How much frustration a ferromagnet on a modulated simple cubic lattice survives, J = (−0.25, −1, J₃, −0.5)

Spins 1/2 sit on an infinite simple cubic lattice with a periodic pattern of couplings. Its 3D cell has two sites (A, B), and A(1,0,0) is A shifted by (1,0,0) cells. Each cell's six bonds form four symmetry classes:
class 1, J₁ = −0.25: A–A(1,0,0), A–A(0,1,0) (making sheets)
class 2, J₂ = −1: A–B(0,0,−1) (making dimers)
class 3, J₃ > 0: B–B(1,0,0), B–B(0,1,0) (making sheets)
class 4, J₄ = −0.5: A–B (making dimers)
H = Σ J Sᵢ·Sⱼ counts each bond once, with ħ = 1. Bound J₃*, the largest J₃ at which the fully polarized state is a ground state.

Bounds are rounded outwards (lower ones down, upper ones up). Gaps come from the printed bounds.

Let p₁, p₂, p₃, p₄ average the singlet projector Π = 1/4 − S·S by class. A cell's energy exceeds the polarized state's by 0.5 p₁ + p₂ − 2J₃p₃ + 0.5 p₄. Three spins obey aΠ₁₂ + bΠ₂₃ ≥ Π₁₃/(1/a + 1/b) for a, b > 0, like conductances in series. The path B–A(0,0,1)–A(1,0,1)–B(1,0,0) spans a class-3 bond. Sharing each ferromagnetic coupling among that path's symmetry copies gives 1/4 to its one class-1 bond and 1/4 to each of its two class-2 bonds. So J₃* ≥ 1/(4 + 2 × 4) = 1/12.

To test a magnon, tilt the spins by small angles proportional to u = 3, 7 on A, B, changing sign with each step along the first or second axis. A bond's Π is then proportional to (Δu)², and by class Σ(Δu)² is 2 × 6² = 72, 16, 2 × 14² = 392 and 16. So J₃* ≤ (0.25 × 72 + 16 + 0.5 × 16)/392 = 3/28 < 0.108.

A search for compact bound states of two, three or four magnons found none that beats one magnon.

Spread the coefficients of 0.5 p₁ + p₂ − 2J₃p₃ + 0.5 p₄ over a cluster to make an operator W, perhaps with added terms whose weights cancel over equivalent places. If W ≥ 0, then summing its symmetry copies shows that no state lies below the polarized one, so J₃* ≥ J₃. Here is one of 12 clusters tried with tuned weights, the best trade-off of bound and simplicity in its size range:
I, a square with two of its 16 neighbours: A, B, B(1,0,0), A(1,0,0), A(0,0,1), A(1,0,1)
The table has the best J₃ at which a search by Newton's method certified each, to 0.001, with the number of free weights in brackets.
cluster | sites | equal weights | tuned weights | added pair terms | added four-site terms | gap relative to 0.108 | seconds
I | 6 | 0.104 | 0.107 (1) | none free | none free | 0.93% | 0.1

At J₃ = 0.1, number the sites of I from 1 to 6 and share out these weights evenly:
Π, class 1, total 0.5: 0.2 over 1–4; 0.3 over 5–6
Π, class 2, total 1: 1 over 2–5, 3–6
Π, class 3, total −0.2: −0.2 over 2–3
Π, class 4, total 0.5: 0.5 over 1–2, 3–4
Interval Cholesky factorization proves W ≥ 0.0097 outside the polarized multiplet, where it vanishes, so J₃* ≥ 0.1. The table's 0.107 comes from a separate certificate at that J₃, with the weights tuned to seven decimals.

The best lower bound is the table's entry for I with tuned weights, whose certificate isn't printed. So 0.107 ≤ J₃* ≤ 0.108. The two sides are only 0.001 apart.